Bounds on the lowest ²Σu⁺ and ⁴Σu⁺ levels of three electrons on five charges 3/4 (line, R = 2.5 bohr)

Three electrons move in the continuum around fixed point charges: X(1), X(2), X(3), X(4) and X(5) lie on a line in that order, with spacing R, where R = 2.5. In atomic units Ĥ = h₁ + h₂ + h₃ + 1/r₁₂ + 1/r₁₃ + 1/r₂₃, with h = −∇²/2 − (3/4)/r_X(1) − (3/4)/r_X(2) − (3/4)/r_X(3) − (3/4)/r_X(4) − (3/4)/r_X(5). Energies omit the Coulomb energy among the centres, 4·(9/16)/2.5 + 3·(9/16)/5 + 2·(9/16)/7.5 + (9/16)/10 ≈ 1.444. The point group is D∞h, of whose rotations about the z axis only multiples of 45° are used to sort the states. In each of the sectors ²Σu⁺ (transforming like z) and ⁴Σu⁺, the levels are E₀ ≤ E₁ ≤ …, with each multiplet counted once. Enclose E₀.

Bounds are rounded outwards (lower ones and ρ down, upper ones up). Percentage gaps come from the printed numbers.

The simplest bound unites the centres. With the hydrogen-like g_A = −∇²/2 − 3.75/r_A, h = (1/5)g_X(1) + (1/5)g_X(2) + (1/5)g_X(3) + (1/5)g_X(4) + (1/5)g_X(5), so dropping the repulsion and filling each g's shells gives at least −15.8203125 for doublets (1s² 2s) and −10.546875 for quartets (1s 2s 2p). The states of h below −0.36 are counted by the eigenvalues above 1 of its Birman–Schwinger kernel. Expanding that in 1425 Sturmians, with a bound on the rest, shows that eigenvalue number 24 is at most 0.986, so there are only 23: 5×σg + 4×σu + 3×πu + 2×πg + δg + δu. Gaussian orbitals |i⟩ approximate those, and 2×σg + πg more allow for correlation. Bounds on their residuals prove h ≥ Σ eᵢ|i⟩⟨i| − 0.36(1 − P), where P projects on all 27. These are the main ones used below, with their radius about the centre of charge, their mean inverse distance from each kind of centre (which shows where they sit) and their e:

orbital | √⟨r²⟩ | ⟨1/r_X(1)⟩ | ⟨1/r_X(2)⟩ | ⟨1/r_X(3)⟩ | e
1σg | 2.34 | 0.23 | 0.48 | 0.70 | −1.2186
1σu | 3.45 | 0.31 | 0.52 | 0.35 | −1.0842
2σg | 4.08 | 0.39 | 0.36 | 0.45 | −0.9325
2σu | 4.82 | 0.43 | 0.33 | 0.28 | −0.7594
1πu | 3.5 | 0.19 | 0.30 | 0.36 | −0.7104
3σg | 4.8 | 0.34 | 0.40 | 0.39 | −0.6196
1πg | 4.6 | 0.22 | 0.27 | 0.25 | −0.5927
4σg | 4.6 | 0.18 | 0.24 | 0.32 | −0.5771
1δg | 5.0 | 0.16 | 0.21 | 0.24 | −0.4719

Without repulsion a configuration has its bare energy, the sum of its e. Bazley's projection restores part of the repulsion: by Cauchy–Schwarz, 1/r₁₂ is at least the operator that is (Q r₁₂ Q)⁻¹ on a set Q of orbital pairs and 0 elsewhere. One use of it is to split Ĥ into pairs, as half the sum of hᵢ + hⱼ + 2/rᵢⱼ. Each term is then above −1.894 (³Σu⁺) as a triplet and −1.899 (¹Σg⁺) as a singlet. That gives (3/4)(−1.894 − 1.899) ≥ −2.845 for doublets, which have on average 3/2 pairs of each kind, and (3/2)(−1.894) ≥ −2.841 for quartets, whose three pairs are all triplets. With the three projected repulsions kept together, a state with an electron outside P is only known to lie above the other two electrons' bound plus that electron's −0.36. That is a ceiling on the bounds, at −2.107 − 0.36 = −2.467 for doublets and −2.081 − 0.36 = −2.441 for quartets. With all pairs in Q, the sectors with the lowest bounds are:

sector | lowest configuration | bare | configurations | E₀ ≥
²Σu⁺ | (1σg)² 1σu | −1.2186 − 1.2186 − 1.0842 = −3.5214 | 472 | −2.674
²Σg⁺ | 1σg (1σu)² | −1.2186 − 1.0842 − 1.0842 = −3.3870 | 480 | −2.619
²Πu | (1σg)² 1πu | −1.2186 − 1.2186 − 0.7104 = −3.1476 | 627 | ceiling
²Πg | (1σg)² 1πg | −1.2186 − 1.2186 − 0.5927 = −3.0299 | 627 | ceiling
²Δg | (1σg)² 1δg | −1.2186 − 1.2186 − 0.4719 = −2.9091 | 396 | ceiling
⁴Σu⁺ | 1σg 1σu 2σg | −1.2186 − 1.0842 − 0.9325 = −3.2353 | 197 | −2.577
⁴Σg⁺ | 1σg 1σu 2σu | −1.2186 − 1.0842 − 0.7594 = −3.0622 | 174 | ceiling
⁴Πg | 1σg 1σu 1πu | −1.2186 − 1.0842 − 0.7104 = −3.0132 | 288 | ceiling
⁴Πu | 1σg 1σu 1πg | −1.2186 − 1.0842 − 0.5927 = −2.8955 | 288 | ceiling
⁴Δu | 1σg 1σu 1δg | −1.2186 − 1.0842 − 0.4719 = −2.7747 | 179 | ceiling

The next bare energies in ²Σu⁺ are 1σg 1σu 2σg at −3.2353, (1σg)² 2σu at −3.1966 and 1σu (2σg)² at −2.9492. The next bare energies in ⁴Σu⁺ are 1σg 1σu 3σg at −2.9224, 1σg 2σg 2σu at −2.9105 and 1σg 1σu 4σg at −2.8799. With Q limited to pairs of the lowest orbitals (34 s in all), the ceiling and the first two levels' bounds are:

orbitals | ²Σu⁺ ceiling | E₀ ≥ | E₁ ≥ | ⁴Σu⁺ ceiling | E₀ ≥ | E₁ ≥
2 | −2.512 | −3.022 | −2.950 | −2.512 | −3.022 | −2.911
3 | −2.472 | −2.871 | −2.705 | −2.445 | −2.705 | −2.685
4 | −2.472 | −2.703 | −2.685 | −2.443 | −2.703 | −2.660
7 | −2.470 | −2.682 | −2.660 | −2.443 | −2.660 | −2.581
11 | −2.468 | −2.678 | −2.490 | −2.442 | −2.580 | −2.473
23 | −2.468 | −2.676 | ceiling | −2.442 | −2.577 | ceiling
24 | −2.467 | −2.675 | ceiling | −2.441 | −2.577 | ceiling
27 | −2.467 | −2.674 | ceiling | −2.441 | −2.577 | ceiling

For a normalized ψ of K symmetrized correlated Gaussians, λ = ⟨Ĥ⟩ is an upper bound and r = (Ĥ − λ)ψ is the residual. If λ < ρ ≤ E₁, then (Ĥ − E₀)(Ĥ − ρ) ≥ 0, which gives Temple's E₀ ≥ λ − ‖r‖²/(ρ − λ). Even with half its kinetic energy, h is certified to stay above −1.69. So with T the electrons' kinetic energy and any s > 0, Ĥ + c ≥ (T + s)/2 for c = 5.07 + s/2. Dividing the product by Ĥ + c discounts the residual's short wavelengths, and gives the weighted bound E₀ ≥ λ − μ(ρ + c)/(ρ − λ) for a certified μ ≥ 2⟨r|(T + s)⁻¹|r⟩. Both norms are rounded up far enough to cover the rounding of λ.

²Σu⁺ has ρ = −2.467, s = 1 and c = 5.57:

K | λ | ‖r‖² | μ | Temple's bound | weighted bound | seconds
2 | −2.513 | 0.423 | 0.162 | −11.71 | −13.441 | 0.2
4 | −2.579 | 0.420 | 0.109 | −6.33 | −5.599 | 0.5
8 | −2.618 | 0.344 | 0.0584 | −4.90 | −3.819 | 1
16 | −2.640 | 0.262 | 0.0289 | −4.16 | −3.159 | 2.4
32 | −2.650 | 0.182 | 0.0134 | −3.645 | −2.878 | 6.5
64 | −2.6557 | 0.117 | 0.00468 | −3.276 | −2.7327 | 23
128 | −2.6574 | 0.0692 | 0.00138 | −3.021 | −2.6799 | 84

In the last row ρ − λ = 0.1904, so the weighted bound subtracts 0.00138·3.103/0.1904 ≤ 0.0225.

⁴Σu⁺ has ρ = −2.441, s = 1 and c = 5.57:

K | λ | ‖r‖² | μ | Temple's bound | weighted bound | seconds
2 | −2.468 | 0.408 | 0.118 | −17.6 | −16.143 | 0.1
4 | −2.523 | 0.380 | 0.0612 | −7.16 | −4.859 | 0.3
8 | −2.545 | 0.274 | 0.0294 | −5.18 | −3.430 | 0.6
16 | −2.558 | 0.221 | 0.0154 | −4.45 | −2.970 | 1.5
32 | −2.564 | 0.136 | 0.00502 | −3.67 | −2.692 | 5.2
64 | −2.5659 | 0.0759 | 0.00152 | −3.174 | −2.6040 | 18
128 | −2.56652 | 0.0443 | 0.000376 | −2.920 | −2.57590 | 81

In the last row ρ − λ = 0.12552, so the weighted bound subtracts 0.000376·3.129/0.12552 ≤ 0.00938.

Here are the lower bounds together. In brackets is each one's gap to the best upper bound, relative to the ionization energy (the ion's ground energy, from a separate trial function, less this level's upper bound: −2.101 + 2.657 = 0.556 for ²Σu⁺) and the mean electron repulsion (0.611 for ⁴Σu⁺).

method | ²Σu⁺ | ⁴Σu⁺
united centres | −15.821 (2368%) | −10.547 (1306%)
bare | −3.5214 (155%) | −3.2353 (109%)
pairs | −2.845 (34%) | −2.841 (45%)
Bazley, 27 orbitals | −2.674 (3.0%) | −2.577 (1.7%)
Temple | −3.021 (65%) | −2.920 (58%)
weighted | −2.6799 (4.0%) | −2.57590 (1.5%)
E₀ ∈ | [−2.674, −2.6574] | [−2.57590, −2.56652]

⁴Σu⁺ − ²Σu⁺ is in [0.08150, 0.10748], and the first row whose bound on ⁴Σu⁺ proves that order is "Bazley, 27 orbitals". Adding at most 1.444 for the centres puts ²Σu⁺ below −1.213, at least 0.369 below separated centres with one 1s electron on a charge 3/4, one 1s electron on another charge 3/4 and one 1s electron on another charge 3/4 (−9/32 − 9/32 − 9/32 = −0.84375), which is not the only way to break up. Adding at most 1.444 for the centres puts ⁴Σu⁺ below −1.122, at least 0.278 below separated centres with one 1s electron on a charge 3/4, one 1s electron on another charge 3/4 and one 1s electron on another charge 3/4. The lowest doublet is ²Σu⁺, as the same methods give ²Σg⁺ ≥ −2.619 and at least −2.467 in every other sector. The lowest quartet is ⁴Σu⁺, as the same methods give at least −2.441 in every other sector. The last trial functions have these means, which are not bounds (Σ runs over the electrons or their pairs, and equivalent centres are averaged):

state | kinetic energy | r₁₂ | Σ1/rᵢⱼ | Σ1/r_X(1) | Σ1/r_X(2) | Σ1/r_X(3)
²Σu⁺ | 0.976 | 5.35 | 0.710 | 0.950 | 1.279 | 1.331
⁴Σu⁺ | 1.150 | 5.91 | 0.611 | 1.039 | 1.184 | 1.326